Building the Kantorovich potential of three electrons on 11 sites of a square lattice

A finite lattice model has three electrons, at most one per site. The sites are A (1,0), B (1,1), C (0,2), D (1,2), E (0,3), F (1,3), G (2,3), H (3,3), J (0,4), K (1,4), L (2,4):

    A
    B
  C D
  E F G H
  J K L

The softened Coulomb pair energy 300/√(r² + 9) is rounded to w = 95, 90, 83, 80, 73, 71, 69, 64, 60, 59 at squared distances r² = 1, 2, 4, 5, 8, 9, 10, 13, 16, 17. The mean occupations are ρ = A 0.1, B 0.3, C 0.4, D 0.5, E 0.5, F 0.3, G 0.1, H 0.2, J 0.2, K 0.1, L 0.3. A plan is a mixture of configurations (lists of occupied sites) with these means, and V is the least mean repulsion of any plan. No quantum state with these occupations has less.

The pair energies are
   B  C  D  E  F  G  H  J  K  L
A 95 80 83 69 71 69 64 59 60 59
B    90 95 80 83 80 73 69 71 69
C       95 95 90 80 69 83 80 73
D          90 95 90 80 80 83 80
E             95 83 71 95 90 80
F                95 83 90 95 90
G                   95 80 90 95
H                      69 80 90
J                         95 83
K                            95

Given any potential u on the sites, call a configuration's repulsion minus its sum of u its net energy. If c is the lowest of the 165 net energies, averaging gives V ≥ c + Σ u_i ρ_i. Start from the Hartree potential Σ_{j≠i} w_ij ρ_j, rounded: u = A 213, B 222, C 225, D 222, E 217, F 244, G 250, H 215, J 231, K 247, L 216. The lowest is AGK, with c = 219 − 213 − 250 − 247 = −491, so V ≥ −491 + 674.3 = 183.3.

If every lowest configuration has at most k electrons in a set S, but ρ(S) > k, raising u on S by δ gains δ(ρ(S) − k), until a fuller configuration ties. Each step scans many sets for an S with a large gain. It lists the configurations that are lowest, then one that ties with them soonest and its present net energy.
1. S = BCDEFHL has ρ = 2.5 but gets none from AGK. AFK has 1 there, at 226 − 213 − 244 − 247 = −478, so δ = 13. Now u = (213, 235, 238, 235, 230, 257, 250, 228, 231, 247, 229), c = −491, V ≥ 215.8.
2. S = DE has ρ = 1 but gets none from AFK, AGK, BGK. AEG has 1 there, at 221 − 213 − 230 − 250 = −472, so δ = 19. Now u = (213, 235, 238, 254, 249, 257, 250, 228, 231, 247, 229), c = −491, V ≥ 234.8.
3. S = CL has ρ = 0.7 but gets none from AEG, AFK, AGK, BEG, BGK. CGK has 1 there, at 250 − 238 − 250 − 247 = −485, so δ = 6. Now u = (213, 235, 244, 254, 249, 257, 250, 228, 231, 247, 235), c = −491, V ≥ 239.
4. S = CDFJL has ρ = 1.7 but gets at most 1 from AEG, AFK, AGK, BEG, BGK, CGK. CDL has 3 there, at 248 − 244 − 254 − 235 = −485, so δ = 6/2 = 3. Now u = (213, 235, 247, 257, 249, 260, 250, 228, 234, 247, 238), c = −494, V ≥ 241.1.
5. S = ABCDEFJ has ρ = 2.3 but gets at most 2 from AFK, CDL, CGK, DEL. AEF has 3 there, at 235 − 213 − 249 − 260 = −487, so δ = 7. Now u = (220, 242, 254, 264, 256, 267, 250, 228, 241, 247, 238), c = −508, V ≥ 243.2.
6. S = BCEGHK has ρ = 1.6 but gets at most 1 from AEF, AFJ, AFK, BFJ, CDL, DEL. BEF has 2 there, at 258 − 242 − 256 − 267 = −507, so δ = 1. Now u = (220, 243, 255, 264, 257, 267, 251, 229, 241, 248, 238), c = −509, V ≥ 243.8.
7. S = CEJ has ρ = 1.1 but gets at most 1 from AEF, AFK, BEF, BEL, BFJ, BFK, CDK, CDL, CFH, DEG, DEH, DEL. CEH has 2 there, at 235 − 255 − 257 − 229 = −506, so δ = 3. Now u = (220, 243, 258, 264, 260, 267, 251, 229, 244, 248, 238), c = −512, V ≥ 244.1.

The lowest configurations can now be mixed into ρ, and such a plan attains the bound:
probability | configuration | repulsion | sum of u
0.2 | BFJ | 83 + 69 + 90 = 242 | 754
0.2 | CDL | 95 + 73 + 80 = 248 | 760
0.1 | AEF | 69 + 71 + 95 = 235 | 747
0.1 | BEL | 80 + 69 + 80 = 229 | 741
0.1 | CDK | 95 + 80 + 83 = 258 | 770
0.1 | CEH | 95 + 69 + 71 = 235 | 747
0.1 | DEG | 90 + 90 + 83 = 263 | 775
0.1 | DEH | 90 + 80 + 71 = 241 | 753
Hence V = 0.2·242 + 0.2·248 + 0.1·235 + 0.1·229 + 0.1·258 + 0.1·235 + 0.1·263 + 0.1·241 = 244.1, which is 92.92 below the mean field, Σ_{i<j} w_ij ρ_i ρ_j = 337.02. Relative to that 92.92, the gap was 65% initially, 10% after step 2, 3.2% after step 4 and 0.32% after step 6.

A state with this density exceeds V by its mean net energy above c. The next configurations are AFJ (1 above), BEG (1 above), CEG (1 above), CFG (1 above), DEF (1 above) and AEG (2 above), which ties with six others. So any state with this density, quantum or classical, whose repulsion is at most 244.2 has at least 90% of its probability on the eleven lowest ones.